The transverse-field Ising model on a 6-site fragment of the face-centred cubic lattice, at Γ = 0.5

With Pauli matrices on 6 sites, H = C − Γ Σ Xᵢ and C = Σ J ZᵢZⱼ over 9 bonds:
J = 2 on 2–3, 2–4
J = 1 on 1–2, 2–5, 3–6, 4–6
J = −1 on 3–4, 3–5, 4–5
Bound the lowest energy E₀.

Bounds are rounded outwards (lower ones down, upper ones up), and the values g(b) are rounded down before they are summed. Errors come from the printed bounds.

C is least, −11, in 2 configurations, such as {1,3,4,5} down. So −11 − 6×0.5 = −14 ≤ E₀ ≤ −11. Give each site half of its bonds' energy, of size at most ½Σ|J|. Xᵢ anticommutes with that, so E₀ ≥ −√(0.5² + 0.5²) − √(0.5² + 1²) − √(0.5² + 1.5²) − 2×√(0.5² + 2.5²) − √(0.5² + 3²) ≥ −11.547.

No off-diagonal element is positive, so E₀ ≥ min Hψ/ψ over configurations, for any ψ > 0 (Barta). Take ψ = r^(C/2) with r = 0.6. If flipping site i raises C by 2bᵢ, then Hψ/ψ = Σ g(bᵢ) with g(b) = −b/2 − 0.5×0.6ᵇ, which is at least −3.024 at b = 6, −2.539 at 5, −2.065 at 4, −1.608 at 3, −1.18 at 2, −0.8 at 1, −0.5 at 0, −0.334 at −1, −0.389 at −2, −0.815 at −3, −1.859 at −4, −3.931 at −5, −7.717 at −6. The worst configuration at each value of C:
C | configurations | down spins of the worst | Hψ/ψ
−11 | 2 | {1,3,4,5} | g(6) + 2g(5) + g(3) + g(2) + g(1) ≥ −11.69
−9 | 2 | {3,4,5} | 2g(5) + g(4) + g(3) + g(2) + g(−1) ≥ −10.265
−7 | 2 | {2} | g(6) + 3g(3) + g(1) + g(−2) ≥ −9.037
−5 | 4 | {1,3,4} | g(4) + 2g(3) + g(2) + g(1) + g(−3) ≥ −8.076
−3 | 2 | {3,4} | 2g(3) + 2g(2) + g(−1) + g(−3) ≥ −6.725
−1 | 12 | {1,3,5} | g(3) + g(2) + 2g(1) + g(0) + g(−5) ≥ −8.819
1 | 22 | {1…5} | g(2) + 3g(1) + g(−1) + g(−6) ≥ −11.631
3 | 12 | {1} | 2g(1) + 2g(−1) + g(−2) + g(−4) ≥ −4.516
5 | 4 | {} | g(1) + 3g(−1) + g(−2) + g(−6) ≥ −9.908
7 | 2 | {5} | 2g(−1) + g(−2) + 2g(−3) + g(−4) ≥ −4.546
So Barta's bound is E₀ ≥ −11.69.

The eigenvector certifies −11.29321 ≤ E₀ ≤ −11.29320. It has mean X ≈ 0.19, and weight ≈ 0.92 on the 2 minima of C. Optimized Barta and Rayleigh bounds, with sizes counted after symmetry, and errors from that upper end relative to the 0.2932 that it gains below −11:
  log ψ ∝ C (1 parameter): −11.688 (135%) and −11.200 (32%)
  a weight per bond (6 parameters): −11.354 (21%) and −11.256 (13%)
  + ZᵢZⱼ at distance 2 (10 parameters): −11.311 (6.1%) and −11.280 (4.5%)
  + all ZᵢZⱼ (11 parameters): −11.308 (5.0%) and −11.281 (4.2%)
  + any function of each bᵢ (18 parameters): −11.29411 (0.31%) and −11.29299 (0.072%)
Minimizing ⟨H⟩ subject only to ⟨O†O⟩ ≥ 0 needs no enumeration. It gives −11.335 (14%; 38 moments) with O spanned by 1 and single Paulis, −11.335 (14%; 67 moments) with bond ZZ too and −11.29380 (0.20%; 244 moments, 0.1 s) with all bond strings.

The two simple lower bounds at other fields, each retuned:
Γ | anticommutation ≥ | r | Barta ≥ | E₀ ≤
0.25 | −11.15 | 0.53 | −11.27 | −11.07
1 | −12.89 | 0.683 | −12.87 | −12.12
3 | −21.62 | 0.8404 | −21.00 | −19.86
10 | −61.24 | 0.9495 | −60.84 | −60.41